Ground-state bootstrap of three planar rotors with gear-like coupling

The angles φⱼ have period 2π, and nⱼ = −i ∂/∂φⱼ has no cut-off. H = n₁² + n₂² + n₃² + V, with
  V = −2 cos φ₁ − 2 cos φ₂ − 2 cos φ₃ − 2 cos(φ₂ + φ₃) − 2 cos(2φ₁ + φ₃).
Bound the ground energy E₀ on both sides.

Bounds, including derived ones, are rounded outwards (lower ones down, upper ones up). Gaps and growth factors come from the printed numbers.

The ground state is invariant under (φ₁, φ₂, φ₃) → (−φ₁, −φ₂, −φ₃). For an angle θ, write i[H, θ] = 2κm with [θ, m] = i, and V′ = i[m, V]. The stationarity of m sin tθ is the recursion 2κt⟨m cos tθ m⟩ = ⟨V′ sin tθ⟩ − ½κt³⟨cos tθ⟩. For instance, at t = 1:
  θ = 2φ₁ + φ₃: κ = 5, m = 0.4n₁ + 0.2n₃, V′ = 0.8 sin φ₁ + 0.4 sin φ₃ + 0.4 sin(φ₂ + φ₃) + 2 sin(2φ₁ + φ₃)
    ⟨m cos θ m⟩ = 0.1 + 0.02⟨cos 2φ₁⟩ + 0.04⟨cos(φ₁ + φ₃)⟩ − 0.25⟨cos(2φ₁ + φ₃)⟩ + 0.02⟨cos(2φ₁ − φ₂)⟩ − 0.04⟨cos(3φ₁ + φ₃)⟩ − 0.02⟨cos(2φ₁ + 2φ₃)⟩ − 0.02⟨cos(2φ₁ + φ₂ + 2φ₃)⟩ − 0.1⟨cos(4φ₁ + 2φ₃)⟩
  θ = φ₁: κ = 1, m = n₁, V′ = 2 sin φ₁ + 4 sin(2φ₁ + φ₃)
    ⟨m cos θ m⟩ = 0.5 − 0.25⟨cos φ₁⟩ − 0.5⟨cos 2φ₁⟩ + ⟨cos(φ₁ + φ₃)⟩ − ⟨cos(3φ₁ + φ₃)⟩
  θ = φ₂ + φ₃: κ = 2, m = 0.5n₂ + 0.5n₃, V′ = sin φ₂ + sin φ₃ + 2 sin(φ₂ + φ₃) + sin(2φ₁ + φ₃)
    ⟨m cos θ m⟩ = 0.25 + 0.125⟨cos φ₂⟩ + 0.125⟨cos φ₃⟩ − 0.25⟨cos(φ₂ + φ₃)⟩ + 0.125⟨cos(2φ₁ − φ₂)⟩ − 0.125⟨cos(2φ₂ + φ₃)⟩ − 0.125⟨cos(φ₂ + 2φ₃)⟩ − 0.25⟨cos(2φ₂ + 2φ₃)⟩ − 0.125⟨cos(2φ₁ + φ₂ + 2φ₃)⟩

For a real periodic F, H is the local energy ε = (H exp F)/exp F plus a positive form in the operators ∂ⱼ − ∂ⱼF. Take
  F = 0.9 cos φ₁ + 0.9 cos φ₂ + 0.9 cos φ₃ + 0.3 cos(φ₂ + φ₃) + 0.2 cos(2φ₁ + φ₃)
  ∂₁F = −0.9 sin φ₁ − 0.4 sin(2φ₁ + φ₃)
  ∂₂F = −0.9 sin φ₂ − 0.3 sin(φ₂ + φ₃)
  ∂₃F = −0.9 sin φ₃ − 0.3 sin(φ₂ + φ₃) − 0.2 sin(2φ₁ + φ₃)
  ε = −1.405 − 1.1 cos φ₁ − 1.37 cos φ₂ − 1.37 cos φ₃ + 0.225 cos 2φ₁ − 0.36 cos(φ₁ + φ₃) + 0.405 cos 2φ₂ − 1.4 cos(φ₂ + φ₃) + 0.405 cos 2φ₃ − cos(2φ₁ + φ₃) − 0.06 cos(2φ₁ − φ₂) + 0.27 cos(2φ₂ + φ₃) + 0.27 cos(φ₂ + 2φ₃) + 0.36 cos(3φ₁ + φ₃) + 0.18 cos(2φ₁ + 2φ₃) + 0.09 cos(2φ₂ + 2φ₃) + 0.06 cos(2φ₁ + φ₂ + 2φ₃) + 0.1 cos(4φ₁ + 2φ₃)
A sum of squares proves ε ≥ −5.96, so E₀ ≥ −5.96.

At level L, an operator O combines products of up to L of V's exponentials, and of up to L − 1 with one nⱼ. Every state has ⟨O†O⟩ ≥ 0, and the ground state is stationary and has ⟨O†[H, O]⟩ ≥ 0 too. The least and greatest ⟨H⟩ that they allow bound E₀, by exactly checked semidefinite duals. The gap is from the lower bound to the best trial energy, relative to the zero-point energy, E₀ − min V ≈ 4.69.

L | operators | lower, from ⟨O†O⟩ alone | lower | upper | gap | seconds
1 | 14 | −5.70 | −5.63 | none | 0.067 | 0.07
2 | 84 | −5.331 | −5.3185 | −2.54 | 9.2×10⁻⁴ | 20

Trial states give E₀ ≤ −5.17 (a product state) and E₀ ≤ −5.3142 (all |nⱼ| ≤ 9). With constraints left out at level 2:

restriction | lower | distance from the best trial energy grows by
no exponential multiplies an nⱼ | −5.363 | ×11
only multiples of one term's angle | −5.3226 | ×2.0
no new operator uses φ₂ | −5.326 | ×2.7

The constraints bound other means too. The last two columns are uncertified.

mean of | certified at level 2, with ⟨H⟩ ≤ the trial energy | an optimum of ⟨O†O⟩ ≥ 0 at level 1 | product state
cos(2φ₁ + φ₃) | [0.5100, 0.5149] | 0.56 | 0.45
cos(φ₂ + φ₃) | [0.7191, 0.7239] | 0.73 | 0.68
cos φ₁ | [0.8400, 0.8490] | 0.85 | 0.85
cos φ₂ | [0.7982, 0.8031] | 0.79 | 0.81

O = −0.6 sin φ₁ − sin φ₂ + sin φ₃ + 0.1 sin(2φ₁ + φ₃) has zero mean, ⟨O[H, O]⟩ ≤ 1.696 and ⟨O²⟩ ≥ 0.875, so E₁ − E₀ ≤ 1.939 (diagonalization gives 1.799). Second-order perturbation theory gives −7.40, which is provably too low. The harmonic approximation min V + ½Σω, with min V ≈ −10 and ω ≈ 2, 3.28, 5.02, gives −4.85, which is provably too high.